Bounds on ground-state correlations in the infinite-U Hubbard model on the cross-linked ladder at n = 1/2

Spin-½ electrons move on an infinite one-dimensional lattice with sites A and B in each cell, and the operators c are projected so that no site is doubly occupied. Each cell's bonds, with the far end's cell offset in brackets, are of three types:
  α (legs): A–A(1), B–B(1), with t = −1
  β (rungs): A–B, with t = −1
  γ (diagonals): A–B(1), B–A(1), with t = 0.3
Each site has five bonds.

  H = −Σ_bonds t T_ij,

with T_ij = Σ_σ (c†_iσ c_jσ + h.c.) and n_i = n_i↑ + n_i↓. There are n = 1/2 electrons per site, or 1 per cell, and e is the ground-state energy per site. What can be proved about ⟨S(A0)·S(A1)⟩ and ⟨T(A0,B0)⟩, with S_i the spin at i, and about other local means, in any ground state averaged over the translations and point symmetries of H? Sites are named by position, so B1 is site B of cell 1.

Bounds and proved ranges are rounded outwards (lower ends down, upper ends up), and a tiny safety margin can shift even round values. Percentages and ratios come from the printed numbers.

Averaging also over spin rotations changes none of the means bounded here. The state's expectation values (moments) have the given density, and obey four more kinds of constraint. Minimizing and maximizing a mean over all symmetric moments that do so is a semidefinite program, whose dual certifies the range.

Positivity: ⟨O†O⟩ ≥ 0 for every O on one bond, and for all linear combinations of the following. Operators are taken from windows: those of radius 0 to 4, counted in bonds, around the site A0 hold 1, 6, 10, 14 and 18 sites. The largest supplies c_i. That of radius 1 supplies S_i; n_i; c†_i c_j; c_i c_j; ñ_i c_j; S_i c_j; S_i S_j; S_i c_l; ñ_i c_l. Here a pair i, j is a bond; l is two bonds from i; ñ_i = n_i − 2/3. Adjoints and all spin components are included. Positivity is also imposed for all O on the sites A0 B0 A1 B1 A2. These involve 608 moments and give e ≥ −0.9339.

Energy: a ground state lies below every trial state. Uncorrelated sites, filled at random, have energy 0. A Fermi sea with one fixed spin direction on each site (a net spin of 0.25 per site) gives e ≤ −0.7179. Matrix-product states of bond dimension 16, 40 and 100 give e ≤ −0.8955, −0.9023 and −0.9035. So the moments' energy is held below −0.9035.

Stationarity: ⟨[H, O]⟩ = 0 for every number-conserving O. A search among O of low degree gave six independent equations with no new moments, raising the bound to −0.9335.

Stability: the state is a ground state of H − μN for some chemical potential μ, so ⟨O†[H − μN, O]⟩ ≥ 0. This is imposed for linear combinations of one-site operators from the window of radius 1. Since μ is unknown, they have to conserve N. For Hermitian O it is the sum rule ⟨[O, [H, O]]⟩ ≥ 0:
  O = n(A0) gives −⟨T(A0,B0)⟩ − 2⟨T(A0,A1)⟩ + 0.6⟨T(A0,B1)⟩ ≥ 0.

The table has the proved ranges as constraints are added, and then as some are weakened again.
constraints | ⟨S(A0)·S(A1)⟩ | ⟨T(A0,B0)⟩ | seconds
single bonds and energy | −0.337 to 0.113 | −1.000 to 0.794 | <0.1
positivity and energy | −0.089 to 0.015 | −0.765 to −0.377 | 5
+ stationarity | −0.083 to 0.002 | −0.695 to −0.404 | 4
+ stability | −0.083 to 0.002 | −0.695 to −0.404 | 5
all four, with the mean-field ceiling −0.7179 | −0.155 to 0.056 | −0.857 to −0.021 | 5
no energy ceiling | −0.251 to 0.126 | −1.000 to 0.291 | 4
no energy ceiling and no stability | −0.251 to 0.126 | −1.000 to 1.000 | 4
For ⟨S(A0)·S(A1)⟩, stationarity narrows the range by 18%. With no ceiling it is 4.4 times as wide. For ⟨T(A0,B0)⟩, stationarity narrows the range by 25%. With no ceiling it is 4.4 times as wide, and there stability cuts 35% of the range.

With all constraints, the proved ranges are these, beside uncertified values.
mean | bonds apart | proved range | best trial state | mean field
⟨T(A0,B0)⟩ | 1 | −0.695 to −0.404 | −0.607 | −0.333
⟨T(A0,B1)⟩ | 1 | 0.217 to 0.421 | 0.367 | 0.000
⟨T(A0,A1)⟩ | 1 | −0.630 to −0.446 | −0.490 | −0.551
⟨T(A0,B2)⟩ | 2 | −0.118 to 0.197 | 0.012 | 0.276
⟨T(A0,A2)⟩ | 2 | −0.118 to 0.239 | −0.001 | 0.000
⟨S(A0)·S(A1)⟩ | 1 | −0.083 to 0.002 | −0.030 | 0.044
⟨S(A0)·S(B1)⟩ | 1 | −0.121 to −0.013 | −0.081 | 0.063
⟨S(A0)·S(B0)⟩ | 1 | −0.162 to −0.018 | −0.133 | 0.056
⟨S(A0)·S(A2)⟩ | 2 | −0.095 to 0.067 | 0.012 | 0.063
⟨S(A0)·S(B2)⟩ | 2 | −0.101 to 0.062 | 0.002 | 0.058
⟨n(A0) n(B1)⟩ | 1 | 0.209 to 0.259 | 0.235 | 0.250
⟨n(A0) n(A1)⟩ | 1 | 0.148 to 0.215 | 0.196 | 0.174
⟨n(A0) n(B0)⟩ | 1 | 0.142 to 0.229 | 0.182 | 0.222
⟨n(A0) n(A2)⟩ | 2 | 0.176 to 0.313 | 0.247 | 0.250
⟨n(A0) n(B2)⟩ | 2 | 0.168 to 0.308 | 0.246 | 0.231

The sign of the spin correlation is antiferromagnetic for ⟨S(A0)·S(B1)⟩ and ⟨S(A0)·S(B0)⟩, and left open for ⟨S(A0)·S(A1)⟩, ⟨S(A0)·S(A2)⟩ and ⟨S(A0)·S(B2)⟩. The ranges exclude the mean-field value of ⟨T(A0,B0)⟩, ⟨T(A0,B1)⟩, ⟨T(A0,B2)⟩, ⟨S(A0)·S(A1)⟩, ⟨S(A0)·S(B1)⟩ and ⟨S(A0)·S(B0)⟩. The energy itself is known to 3.3% of the 0.9035 gained over the uncorrelated sites: −0.9335 ≤ e ≤ −0.9035.